Temple and Lehmann bounds for a Coulomb-plus-square-root potential for bottom–charm mesons in the p wave

In the continuum in three dimensions, H = −0.4∇² + V(r), in GeV and GeV⁻¹, for a reduced mass of 1.25, with V(r) = −0.35/r + 0.7√r. Bound the lowest level E with ℓ = 1, using N-term polynomials in r times r² e^(−r) or in r² times r² e^(−0.175r²) as reduced radial functions. Errors are relative to the kinetic energy.

Bounds are rounded outwards (lower ones down, upper ones up), and Temple's parameter ρ is rounded down. Errors and the gap come from the printed numbers.

Temple's bound, E ≥ ⟨H⟩ − σ²/(ρ − ⟨H⟩) with σ² = ⟨H²⟩ − ⟨H⟩², follows from (H − E)(H − ρ) ≥ 0. It needs a ρ above ⟨H⟩ and no higher than the rest of this sector's spectrum. Interval arithmetic shows V + 0.8/r² ≥ 1.9472 + 0.0226941/sinh²(0.23r) − 1.301966336 sech²(0.23r). That Pöschl–Teller potential, a constant plus 0.4[α²s(s − 1)/sinh²(αr) − α²b(b + 1) sech²(αr)] with α = 0.23, s = 1.65 and b = 7.36, adds 0.4[−α²(b − s − 2n)²] to that constant for n nodes. It therefore has its second level at 1.9472 + 0.4[−(0.23·3.71)²] ≈ 1.6560, so take ρ = 1.65. For reference, node counting gives 1.28642605 < E < 1.28642606, with a kinetic energy near 0.355. The tables give the N-term Ritz upper bound, that state's variance and Temple bound, and Lehmann's lower bound. Brackets give errors from the middle of the node count's interval.

For u = r² e^(−r), Hu/u = 1.25/r − 0.4 + 0.7√r. ⟨1/r⟩ = 1/2 = 0.5 and ⟨√r⟩ = 315√2 √π/512 ≈ 1.5421639, so ⟨H⟩ ≈ 1.3045147. The square is 1.5625/r² − 1/r + 1.75/√r + 0.16 − 0.56√r + 0.49r, so ⟨H²⟩ ≈ 0.52083333 − 0.50000000 + 1.19946080 + 0.16000000 − 0.86361177 + 1.22500000 ≈ 1.7416824 and σ² ≈ 0.039924. Temple subtracts 0.039924/0.34549 ≈ 0.1156.
With u normalized and ru added, the matrices of 1, H and H² are S ≈ [[1, 2.5], [2.5, 7.5]], H ≈ [[1.30451, 3.21867], [3.21867, 10.1732]] and G ≈ [[1.74168, 4.10939], [4.10939, 14.0169]]. From the unrounded entries, Ritz's equation is λ² − 3.09096λ + 2.32899 ≈ 0. Lehmann's bound, the best Temple bound in the span, is the root below ρ of det(G − ρH − λ(H − ρS)), here λ² − 5.21425λ + 5.03828 ≈ 0.
N | Ritz | its σ² | its Temple bound | Lehmann
1 | 1.30452 (5.1%) | 0.03992 | 1.188 (28%) | 1.188 (28%)
2 | 1.302 (4.4%) | 0.0242 | 1.232 (15%) | 1.2809 (1.6%)
3 | 1.2877 (0.36%) | 0.00116 | 1.2844 (0.57%) | 1.28557 (0.24%)
4 | 1.28667 (0.069%) | 0.00138 | 1.2828 (1.0%) | 1.28557 (0.24%)
6 | 1.2864412 (0.0043%) | 0.0000307 | 1.286356 (0.020%) | 1.286386 (0.011%)
8 | 1.2864273 (0.00035%) | 0.0000106 | 1.286398 (0.0079%) | 1.2864169 (0.0026%)
At N = 8 (60 ms), the Ritz state's innermost 1% of probability carries 79% of σ², and its outermost 1% carries 6%. The node count's ρ = 1.675 would take Lehmann's bound to 1.2864230 (0.00086%).

For u = r² e^(−0.175r²), Hu/u = −0.35/r + 0.7 + 0.7√r − 0.049r². ⟨1/r⟩ = 2√35/(15√π) ≈ 0.44503875, ⟨√r⟩ ≈ 1.5730043 and ⟨r²⟩ = 50/7 ≈ 7.1428571, so ⟨H⟩ ≈ 1.2953394. The square is 0.1225/r² − 0.49/r − 0.49/√r + 0.49 + 0.98√r + 0.5243r − 0.0686r² − 0.0686r^(5/2) + 0.002401r⁴, so ⟨H²⟩ ≈ 0.028583 − 0.218069 − 0.321224 + 0.490000 + 1.541544 + 1.333336 − 0.490000 − 0.847849 + 0.171500 ≈ 1.687821 and σ² ≈ 0.009917. Temple subtracts 0.009917/0.3547 ≈ 0.02796.
Adding r²u gives S ≈ [[1, 7.14286], [7.14286, 71.4286]], H ≈ [[1.29534, 9.26145], [9.26145, 101.494]] and G ≈ [[1.68782, 12.0781], [12.0781, 147.952]]. From the unrounded entries, Ritz's equation is λ² − 3.023893λ + 2.239060 ≈ 0. Lehmann's is λ² − 3.335145λ + 2.620671 ≈ 0.
N | Ritz | its σ² | its Temple bound | Lehmann
1 | 1.2954 (2.5%) | 0.00992 | 1.267 (5.5%) | 1.267 (5.5%)
2 | 1.2954 (2.5%) | 0.00992 | 1.267 (5.5%) | 1.267 (5.5%)
3 | 1.2881 (0.47%) | 0.003945 | 1.2771 (2.6%) | 1.2798 (1.9%)
4 | 1.2877 (0.36%) | 0.00332 | 1.2785 (2.2%) | 1.2798 (1.9%)
6 | 1.28682 (0.11%) | 0.00170 | 1.2821 (1.2%) | 1.2828 (1.0%)
8 | 1.28661 (0.052%) | 0.00106 | 1.2836 (0.80%) | 1.2840 (0.68%)
At N = 8 (0.1 s), the Ritz state's innermost 1% of probability carries 68% of σ², and its outermost 1% carries 4%.

With ρ = 1.65, the tables give at best 1.2864169 ≤ E ≤ 1.2864273, a gap of 0.0029%.